Bose–Bose mixture on the simple cubic lattice at filling 1/2 + 1/4

Each site of the infinite simple cubic lattice holds any number of bosons a and b, with n = n_a + n_b. A site has 6 neighbours.
H = −Σ_⟨ij⟩ K_ij + Σ u_i, with K_ij = a_i†a_j + b_i†b_j + h.c. and u = 30n_a(n_a − 1) + 30n_b(n_b − 1) − 30n_a n_b.
Bound e, the lowest energy per site at mean density ⟨n_a⟩ = 1/2 and ⟨n_b⟩ = 1/4.

Bounds and percentage ranges are rounded outwards (lower ends down, upper ends up). Gaps and other percentages come from the printed numbers.

Anderson's bound writes H as a sum of overlapping cluster Hamiltonians h, each at least its lowest level. A chemical potential handles the density: replacing u by v = u + 4.6n_a + 28.2n_b shifts e by 9.35. Each h conserves N = Σ n, so small N can be diagonalized (levels at or near the minimum are rounded down, to certified floors). For the tail of large N, h is bounded by a sum of one-site floors, since ±K_ij ≤ n_i + n_j, and minimizing over the composition gives u ≥ (15/2)n² − 30n. Of the coefficients of n_a and n_b, the lower is used for n.
A bond has h = −K₁₂ + (1/6)(v₁ + v₂). On |a, b⟩, |ab, 0⟩ (symmetrized) it is [82/15, −2; −2, 7/15]. For N = 0…8 the lowest levels, with their (N_a, N_b), are 0, −0.233 (1, 0), −0.235 (1, 1), −0.2391 (2, 1), 0.155 (2, 2), 4.102 (3, 2), 8.853 (3, 3), 13.758 (4, 3), 19.635 (4, 4). For whole n the floor is 1.25n² − (157/30)n ≥ 5n − 314/15 on each end, so h ≥ 5N − 628/15, which is at least 3.1333 from N = 9 on. So e ≥ −9.35 + 3 × (−0.2391) ≥ −10.068.

Trial states bound e from above. The best Gutzwiller product of one-site states that was found has probabilities P(0), P(1), … ≈ 0.495, 0.263, 0.238, 0.004, <0.001, … with |⟨a⟩| = 0.46 and |⟨b⟩| = 0.33. From its unrounded amplitudes, on-site energy −7.0658 and hopping −1.9156 give e ≤ −8.981. Products of clusters of 2 sites, holding 1/6 of the bonds, give −9.000. Those of 3 sites, holding 2/9 of the bonds, give −9.007.

In the table, a cluster's bonds first have equal weights within a class, each with its share of its ends. Then each u, n_a, n_b and bond gets its own weight. The chemical potential is optimized for every entry. Sectors up to the listed N are certified one by one, on symmetric states, which hold the lowest level by Perron–Frobenius. Gaps from the reweighted bounds to −9.007 are relative to T = 1.95, the size of the hopping energy in the cluster product.
clusters | sites | N ≤ | states in the largest sector | e ≥ (equal) | e ≥ (reweighted) | gap | seconds
bonds | 2 | 18 | 50 | −10.053 | −10.053 | 54% | 0.7
pairs of adjacent bonds | 3 | 14 | 656 | −9.810 | −9.803 | 41% | 4
4-rings | 4 | 18 | 6275 | −9.747 | −9.747 | 38% | 11

At the optimum the 4-site cluster has N = 3, and P(n) ≈ 0.488, 0.277, 0.231, 0.004, <0.001, …, against 0.495, 0.264, 0.238, 0.003, <0.001, … in the cluster product. Thus −9.747 ≤ e ≤ −9.007, and the Gutzwiller bound is too high by 1.3% to 40% of T.

With the hopping scaled by s, using reweighted pairs of adjacent bonds:
s | e ≥ | Gutzwiller e ≤
1/4 | −7.934 | −7.799
1/2 | −8.472 | −8.141
3/4 | −9.100 | −8.533
5/4 | −10.571 | −9.492
3/2 | −11.390 | −10.067
2 | −13.148 | −11.395
As e is concave in s, the true hopping energy at s = 1 is at least (−13.148 + 9.007)/1 = −4.141 and at most (−9.007 + 7.934)/0.75 < −1.430.